Four spin-polarized electrons on Haldane's sphere at 2l = 7 with softened Coulomb repulsion in the n = 1 level

N = 4 spin-polarized electrons share the 8 orbitals of one Landau level on a sphere, a finite shell with l = 7/2. That is one flux quantum above the value 2l = (3/2) N of the conjugate Laughlin ν = 2/3 state. With n_m the number of pairs of angular momentum 2l − m (m odd), and Haldane's pseudopotentials V_m as coefficients,
H = 0.3614 n₁ + 0.3334 n₃ + 0.3143 n₅ + 0.3062 n₇.
These are the rounded values for 1/√(r² + 4) (in units of e²/εℓ) in the n = 1 Landau level, with r the chord in magnetic lengths ℓ and radius √(5/2). There is no neutralizing background. Bound the ground-state energy E.

After allowing for any numerical error, bounds are rounded outwards (lower ones down, upper ones up), and the certificate's constant down. Gaps come from the printed numbers.

The 4 numbers n_m ≥ 0 sum to 6. Spread evenly over the pair states they give 2.052107, the mean energy of all 70 states. The occupations 00111100 of the L_z orbitals give E ≤ 2.020392. An unrestricted determinant (50 ms) gives E ≤ 2.020392. The best vector in 8 occupation states (5 ms) gives E ≤ 2.004351. Gaps to the best upper bound are given as shares of the 0.047756 gained below that mean.

Minimizing ⟨H⟩ over mean n_m, under conditions that every state obeys, bounds E from below. The rank-k density multipole has the square G_k = 4 + 2 Σ R_k(m) n_m ≥ 0, where the 6j symbol in R_k(m) = 8(−1)^m{7/2 7/2 7−m; 7/2 7/2 k} makes it a polynomial in x = (7 − m)(8 − m)/31.5 − 1: R₁ = x, R₂ = (63 x² + 2 x − 21)/40.
With G₁ alone, the minimum 2.002800 has n₁ = 3 and n₇ = 3, where R₁ ≈ 0.333, −1.000 and G₁ = 0. Dually, with rounded multipliers, every V_m ≥ 0.3476 + 0.0414 R₁, and Σ R_k n_m ≥ −2, so E ≥ 6·0.3476 − 2·0.0414 ≥ 2.002800.
With G₁, …, G₃ alone, the minimum 2.003417 has n₁ = 44/17, n₅ = 49/17 and n₇ = 9/17, where R₃ ≈ −0.515, −0.048, −1.000 and G₁ = G₃ = 0. Dually, again with rounded multipliers, every V_m ≥ 0.3477 + 0.0413 R₁ + 0.0002 R₃, so E ≥ 6·0.3477 − 2·0.0415 ≥ 2.003200.
Each row gives the bound, and the multipole that its minimum violates most, both from unrounded n_m.
conditions | E ≥ | gap | worst multipole | time
G_k, k ≤ 1 | 2.002800 | 3.2% | G₃ = −5.1 | <1 ms
G_k, k ≤ 2 | 2.002800 | 3.2% | G₃ = −5.1 | <1 ms
G_k, k ≤ 3 | 2.003417 | 2.0% | all ≥ 0 | <1 ms
Onsager's choice, subtracting the potential's own multipole expansion, gives 2.001436 (gap 6.1%).

A rounded certificate for the full linear program subtracts
0.02066 G₁ + 0.00012 G₃
from H, leaving the constant −0.0831200 and pair energies ≥ 0.3477503. So E ≥ 6·0.3477503 − 0.0831200 ≥ 2.003381. The best trial state's excess of 0.000970 over that sits, by unrounded values, in n₃ (98%), with the other 2% in smaller terms. The unrounded certificate, which isn't printed, proves the stronger 2.003417.

For cubic O, O†O + OO† has no three-body part, so it constrains the n_m too. Its positivity for O = a†a†a† (T1: 6 blocks up to 1×1, 6 ms) gives 2.004349 (gap 0.0042%). Adding O = a†a†a (T2: 10 blocks up to 4×4, 10 ms) leaves the bound as it is. In all, 2.004349 ≤ E ≤ 2.004351, with the lower bound from the run with T1, whose own certificate isn't printed.

The mean n_m at each optimum, and the structure factor from all the unrounded n_m (uncertified):
m | x | spread evenly | linear program | + T1, T2 | best trial
1 | 0.33 | 2.79 | 2.59 | 2.17 | 2.17
3 | −0.37 | 1.93 | 0 | 1.50 | 1.50
5 | −0.81 | 1.07 | 2.88 | 0.83 | 0.83
7 | −1.00 | 0.21 | 0.53 | 1.50 | 1.50
G_k/4 for k = 1, …, 7, linear program: 0, 1.51, 0, 0.35, 1.33, 0.75, 0.06.
+ T1, T2: 0.00, 1.33, 0.00, 1.33, 0.00, 1.33, 0.00.
Best trial: 0.00, 1.33, 0.00, 1.33, 0.00, 1.33, 0.00.

Adding ⟨H⟩ ≤ 2.004355 (just above the upper bound) and extremizing each quantity proves that every ground state has 2.16 ≤ ⟨n₁⟩ ≤ 2.17, 1.49 ≤ ⟨n₃⟩ ≤ 1.51, 5.33 ≤ ⟨G₂⟩ ≤ 5.34 and G₁ ≤ 0.0003. As L(L + 1) = 15.75 G₁, its angular momentum is L = 0, out of a possible 8.